Frustrating spins 1/2 on a triakis tetrahedron

All 8 sites have spin s = 1/2. H = Σ J Sᵢ·Sⱼ over 18 bonds:
J = 1 on 1–2, 1–4, 1–7, 2–3, 2–8, 3–4, 3–6, 4–5, 5–6, 5–7, 6–8, 7–8
J = x on 2–4, 2–6, 2–7, 4–6, 4–7, 6–7
As x rises from 0, bound the first point x* at which the ground state's total spin changes.

Bounds are rounded outwards (lower ones down, upper ones up), and the intercepts and slopes of the states' lines are rounded up.

Write H = A + xB. For x ≤ 0, Lieb–Mattis applies to the sublattices {1,3,5,8} and {2,4,6,7}, of spins 4×1/2 = 2 and 4×1/2 = 2, so S = 0. Let E be the lowest energy with S = 0, and F that of the other 4 sectors. Certified diagonalization (<0.1 s) gives, at x = 0:
S | multiplets | energy ≥ | slope ⟨B⟩ ≤
0 | 14 | −4.821 | 1.331
1 | 28 | −4.001 | 1.376
2 | 20 | −2.415 | 1.384
3 | 7 | −0.001 | 1.501
The one sector left out has energy ≥ 2.999.

Split B into solvable pieces, with S(…) summing spins:
  0.5 S(2,4,6,7)² ≥ 0
Subtract the squares' s(s+1) terms, 2×0.75 = 1.5. So B ≥ −1.5. By Weyl, F ≥ −4.001 − 1.5x while E's state at x = 0 gives E ≤ −4.82 + 1.331x, so x* ≥ 0.819/2.831 ≥ 0.289.

E and F are concave, so they lie above their chords and below their states' lines ⟨A⟩ + x⟨B⟩. The spin holds while one of E's lines is under F's chords, and has changed once one of F's lines is under E's chords.
x = 2: E ≥ −4.001 with line −1.999 − 1x, and F ≥ −3.959 (S = 1) with line −2.088 − 0.935x.
  −4.82 + 1.331x minus F's chord is −0.819 at 0 and 1.801 at 2, so x* ≥ 2×0.819/2.62 ≥ 0.62.
x = 1: E ≥ −3.699 with line −4.383 + 0.685x, and F ≥ −3.172 (S = 1) with line −2.499 − 0.671x.
  [0, 1] is safe: at worst, where two of E's lines meet at 0.437/0.646, −3.919 < −3.441.
  −4.383 + 0.685x minus F's chord is −0.526 at 1 and 0.946 at 2, so x* ≥ 1 + 1×0.526/1.472 ≥ 1.35.
x = 1.5: E ≥ −3.621 with line −3.017 − 0.402x, and F ≥ −3.532 (S = 1) with line −2.363 − 0.779x.
  [1, 1.5] is safe: at worst, at 1.5, −3.620 < −3.532.
  −3.017 − 0.402x minus F's chord is −0.088 at 1.5 and 0.138 at 2, so x* ≥ 1.5 + 0.5×0.088/0.226 ≥ 1.69.
x = 1.8: E ≥ −3.815 with line −2.301 − 0.84x, and F ≥ −3.779 (S = 1) with line −2.216 − 0.868x.
  [1.5, 1.8] is safe: at worst, where two of E's lines meet at 0.716/0.438, −3.674 < −3.643.
  [1.8, 2] is safe: at worst, where two of E's lines meet at 0.302/0.16, −3.886 < −3.858.

So S = 0 for every x up to 2, and x* is larger, if it exists. Classical spins start to cant near 0.667. Further diagonalization finds a ground state with S = 0 at x = 3, 5 and 10.